Casimir bounds for a Heisenberg magnet on the complete bipartite graph of 3 + 3 sites

Site i has spin sᵢ and spin vector Sᵢ (ħ = 1). Enclose the lowest eigenvalue E₀ of
  (a) H = S₁·S₄ + S₁·S₅ + 2S₁·S₆ + S₂·S₄ + S₂·S₅ + S₂·S₆ + S₃·S₄ + S₃·S₅ + S₃·S₆, with all spins 1
  (b) H = S₁·S₄ + S₁·S₅ + 2S₁·S₆ + 2S₂·S₄ + 2S₂·S₅ + S₂·S₆ + 2S₃·S₄ + 2S₃·S₅ + S₃·S₆, with all spins 1/2
  (c) H = 2S₁·S₄ + 2S₁·S₅ + 2S₁·S₆ + 2S₂·S₄ + 2S₂·S₅ + 2S₂·S₆ − S₃·S₄ + 2S₃·S₅ + 2S₃·S₆, with all spins 1

Bounds are rounded outwards (lower ones down, upper ones up). Percentages come from the rounded numbers as printed.

(a) Giving each term its own lowest eigenvalue, E₀ ≥ −20. Larger blocks can do better, and the addition of angular momenta solves some of them.

If the spins of two groups of sites add up to p ≥ q, the scalar product of their spin vectors is at least −q(p + 1). Allowing stars (a site with some of its neighbours), write H as the sum of the left sides in
  S₁·S₆ ≥ −1·2 = −2
  S₄·(S₁ + S₂ + S₃) ≥ −1·4 = −4
  S₅·(S₁ + S₂ + S₃) ≥ −4
  S₆·(S₁ + S₂ + S₃) ≥ −4
The shared terms add up: 1 + 1 = 2 for S₁·S₆. So E₀ ≥ −14. Allowing bipartite blocks (two groups with every bond between them) gains nothing.

For an upper bound, take the state with
  S₄ + S₅ + S₆ (spin 3) and S₁ + S₂ + S₃ (spin 3) coupled to spin 0, with scalar product −12
In a group of sites at its largest spin p, Sᵢ acts as sᵢ/p times the group's spin, and an inner bond gives sᵢsⱼ. This gives ⟨H⟩ = −4/3 − 4/3 + 2·(−4/3) − 4/3 − 4/3 − 4/3 − 4/3 − 4/3 − 4/3 = −40/3 ≤ −13.3333.

Hence −14 ≤ E₀ ≤ −13.3333, a gap of 5.0% of the trial energy's depth below the spectrum's mean (at 0). Numerically (uncertified) E₀ ≈ −13.4206, so the lower bound has 87% of the slack.

(b) Term by term, E₀ ≥ −21/2.

Allowing stars, write H as the sum of the left sides in
  2S₁·S₆ ≥ −2·(1/2)·(3/2) = −3/2
  S₂·(S₄ + S₅ + S₆) ≥ −(1/2)·(5/2) = −5/4
  S₃·(S₄ + S₅ + S₆) ≥ −5/4
  S₄·(S₁ + S₂ + S₃) ≥ −5/4
  S₅·(S₁ + S₂ + S₃) ≥ −5/4
Here 1 + 1 = 2 for S₂·S₄, S₂·S₅, S₃·S₄, S₃·S₅. So E₀ ≥ −13/2 = −6.5. Allowing bipartite blocks gains nothing.

For an upper bound, take a + 2b + c + d, where a = (1,4)(2,5)(3,6), b = (1,6)(2,4)(3,5), c = (1,5)(2,6)(3,4), d = (1,6)(2,5)(3,4) are products of singlets (↑↓ − ↓↑)/√2. Between two of them, Sᵢ·Sⱼ is −3/4 or 3/4 times the overlap if their bonds link i to j in an odd or even number of steps, and otherwise 0. So
  ⟨a|H|a⟩ = (3/4)(−1 − 2 − 1) = −3
  ⟨a|b⟩ = 1/4, ⟨a|H|b⟩ = (3/16)(−1 − 1 − 2 − 2 − 2 − 1 − 2 − 2 − 1) = −21/8
  ⟨a|c⟩ = 1/4, ⟨a|H|c⟩ = (3/16)(−1 − 1 − 2 − 2 − 2 − 1 − 2 − 2 − 1) = −21/8
  ⟨a|d⟩ = 1/2, ⟨a|H|d⟩ = (3/8)(−1 − 2 − 2 − 2 − 1) = −3
  ⟨b|H|b⟩ = (3/4)(−2 − 2 − 2) = −9/2
  ⟨b|c⟩ = 1/4, ⟨b|H|c⟩ = (3/16)(−1 − 1 − 2 − 2 − 2 − 1 − 2 − 2 − 1) = −21/8
  ⟨b|d⟩ = 1/2, ⟨b|H|d⟩ = (3/8)(−2 − 2 − 2 − 2 − 2) = −15/4
  ⟨c|H|c⟩ = (3/4)(−1 − 1 − 2) = −3
  ⟨c|d⟩ = 1/2, ⟨c|H|d⟩ = (3/8)(−1 − 2 − 2 − 1 − 2) = −3
  ⟨d|H|d⟩ = (3/4)(−2 − 2 − 2) = −9/2
and ⟨H⟩ = [−3 + 4·(−21/8) + 2·(−21/8) + 2·(−3) + 4·(−9/2) + 4·(−21/8) + 4·(−15/4) − 3 + 2·(−3) − 9/2]/[1 + 4·(1/4) + 2·(1/4) + 2·(1/2) + 4 + 4·(1/4) + 4·(1/2) + 1 + 2·(1/2) + 1] = −109/18 ≤ −6.0555.

Hence −6.5 ≤ E₀ ≤ −6.0555, a gap of 7.3% of the trial energy's depth below the spectrum's mean (at 0). Numerically E₀ ≈ −6.0616, so the lower bound has 99% of the slack.

(c) Term by term, E₀ ≥ −33.

Allowing stars, write H as the sum of the left sides in
  −S₃·S₄ ≥ −1
  2S₄·(S₁ + S₂) ≥ −2·1·3 = −6
  2S₅·(S₁ + S₂ + S₃) ≥ −2·1·4 = −8
  2S₆·(S₁ + S₂ + S₃) ≥ −8
So E₀ ≥ −23. Allowing bipartite blocks gains nothing.

For an upper bound, take the state with
  S₁ + S₂ + S₃ (spin 3) and S₄ + S₅ + S₆ (spin 3) coupled to spin 0, with scalar product −12
This gives ⟨H⟩ = 2·(−4/3) + 2·(−4/3) + 2·(−4/3) + 2·(−4/3) + 2·(−4/3) + 2·(−4/3) + 4/3 + 2·(−4/3) + 2·(−4/3) = −20.

Hence −23 ≤ E₀ ≤ −20, a gap of 15% of the trial energy's depth below the spectrum's mean (at 0). Numerically E₀ ≈ −20.6596, so the lower bound has 78% of the slack.